²³O in the d5/2–s1/2–d3/2 shell model with a Gaussian force

²³O is modelled as seven neutrons outside an inert ¹⁶O core, in the finite basis of the orbits 0d5/2, 1s1/2 and 0d3/2 at ε = 0, 0.9 and 5.1 MeV. They interact only through the force v exp(−r₁₂²/(0.8 b)²), for oscillator orbitals of length b, with v = −32 MeV in spin singlets and −8 MeV in triplets. Bound the ground-state energy E, the lowest of 119 levels.

Bounds are rounded outwards (lower ones down, upper ones up). Gaps come from the printed numbers.

Diagonal elements of the interaction V, in MeV:
d5/2–d5/2, J = 0, 2, 4: −1.98, −0.71, −0.40
d5/2–s1/2, J = 2, 3: −0.90, −0.17
d5/2–d3/2, J = 1…4: −0.29, −0.46, −0.12, −1.22
s1/2–s1/2, J = 0: −1.65
s1/2–d3/2, J = 1, 2: −0.17, −0.66
d3/2–d3/2, J = 0, 2: −1.42, −0.43
Between J = 0 pairs in d5/2, s1/2, d3/2, V ≈ [−1.98, −0.61, −1.38; −0.61, −1.65, −0.49; −1.38, −0.49, −1.42].

Average over all determinants of (d5/2)⁶ (s1/2)¹. Pair counts times means of the unrounded V are 15·(−0.606) for d5/2–d5/2 and 6·(−0.476) for d5/2–s1/2. With Σε = 0.9, this centroid gives E ≤ −11.04.

H is the sum over 21 pairs of V + (ε₁ + ε₂)/6, whose lowest eigenvalues are at least −2.994 (J = 0), −1.635 (J = 2), −1.012 (J = 0) and −0.932 (J = 4). So E ≥ 21·(−2.994) ≥ −62.88. By Sasaki's bound one pair state holds at most (7 − 1)/2 = 3 pairs, so filling the multiplets gives E ≥ 3·(−2.994) + 15·(−1.635) + 3·(−1.012) ≥ −36.55.

Minimizing ⟨H⟩ over two-body density matrices that obey necessary conditions gives a lower bound. Coupled to good angular momentum, the matrix has 30 entries. D, Q and G require ⟨O†O⟩ ≥ 0 for O = aa, a†a† and a†a, and T1 and T2 require ⟨O†O + OO†⟩ ≥ 0 for a†a†a† and a†a†a, in blocks labelled by the rank of O. Where a row's optimum clearly violates a block not yet imposed, one is named.
conditions | blocks, largest size | E ≥ | gap | violated eigenvalue | time
D | 5, 5 | −62.86 | 1488% | G(1): −3.8 | 10 ms
DQ | 10, 5 | −29.61 | 524% | G(1): −1.5 | 20 ms
DG | 11, 8 | −12.44 | 27% | Q(0): −0.17 | 30 ms
DQG | 16, 8 | −12.02 | 14% | T1(3/2): −0.053 | 30 ms
+T1 | 22, 10 | −11.85 | 9.6% | T2(5/2): −0.0085 | 40 ms
+T2 | 29, 32 | −11.79 | 7.8% | – | 0.1 s
From above, Hartree–Fock (50 ms) gives −11.08 and diagonalization (119 states, 8 ms) gives −11.52. So −11.79 ≤ E ≤ −11.52 MeV, with the lower bound from the +T2 row, whose own certificate isn't printed. Gaps to that upper bound are shares of 3.45 MeV, the depth of V's lowest eigenvalue.

In the trial state, the DQG certificate's squares make up its gap of 0.50 MeV (G 76%, Q 18%, D 6%). Of its 6 G blocks, these matter most. Listed, from unrounded values, are the lowest eigenvalue at the DQ optimum, the MeV lost if the block is dropped, its squares' value in the trial state, and the main transitions in its leading square.
block | eigenvalue | loss | value | transitions
(1) | −1.50 | 2.2 | 0.24 | 48% d3/2→d5/2, 35% d5/2→d5/2, 9% d3/2→d3/2
(2) | −1.45 | 0.10 | 0.09 | 72% d3/2→d5/2, 10% d3/2→s1/2, 6% s1/2→d5/2
(3) | −1.50 | 0.013 | 0.05 | 91% d3/2→d3/2, 5% d3/2→d5/2

The orbits' occupations (uncertified), and the number of pairs in the fullest J = 0 state, with I the total spin:
optimum | d5/2 | s1/2 | d3/2 | pairs | ⟨I²⟩
DQ | 3.93 | 1.07 | 2.00 | 10.14 | −78.8
DQG | 5.31 | 1.45 | 0.25 | 1.27 | 0.2
+T1 | 5.27 | 1.48 | 0.25 | 1.26 | 0.3
+T2 | 5.33 | 1.41 | 0.27 | 1.26 | 0.3
Hartree–Fock | 5.99 | 1.00 | 0.01 | 1.00 | 0.8
diagonalization | 5.90 | 1.01 | 0.09 | 1.01 | 0.8
The +T2 optimum is still no state, as an odd number of nucleons has ⟨I²⟩ ≥ 3/4.

The lowest level of each of these spins, with the same H, has these two lower bounds and upper bound:
I | DQG | +T2 | E ≤
1/2 | −11.99 | −11.78 | −11.52
3/2 | −11.78 | −11.61 | −8.38
5/2 | −11.30 | −11.17 | −11.01
7/2 | −10.32 | −9.99 | −7.08
9/2 | −8.86 | −8.37 | −6.53
11/2 | −7.04 | −6.20 | −6.09
13/2 | −4.84 | −1.87 | −1.44
These figures can't order I = 3/2 against I = 1/2. Above the I = 1/2 level, I = 5/2 lies at 0.35 to 0.77, I = 7/2 lies at 1.53 to 4.70 and I = 9/2 lies at 3.15 to 5.25 MeV, and I = 11/2 and 13/2 lie above it too.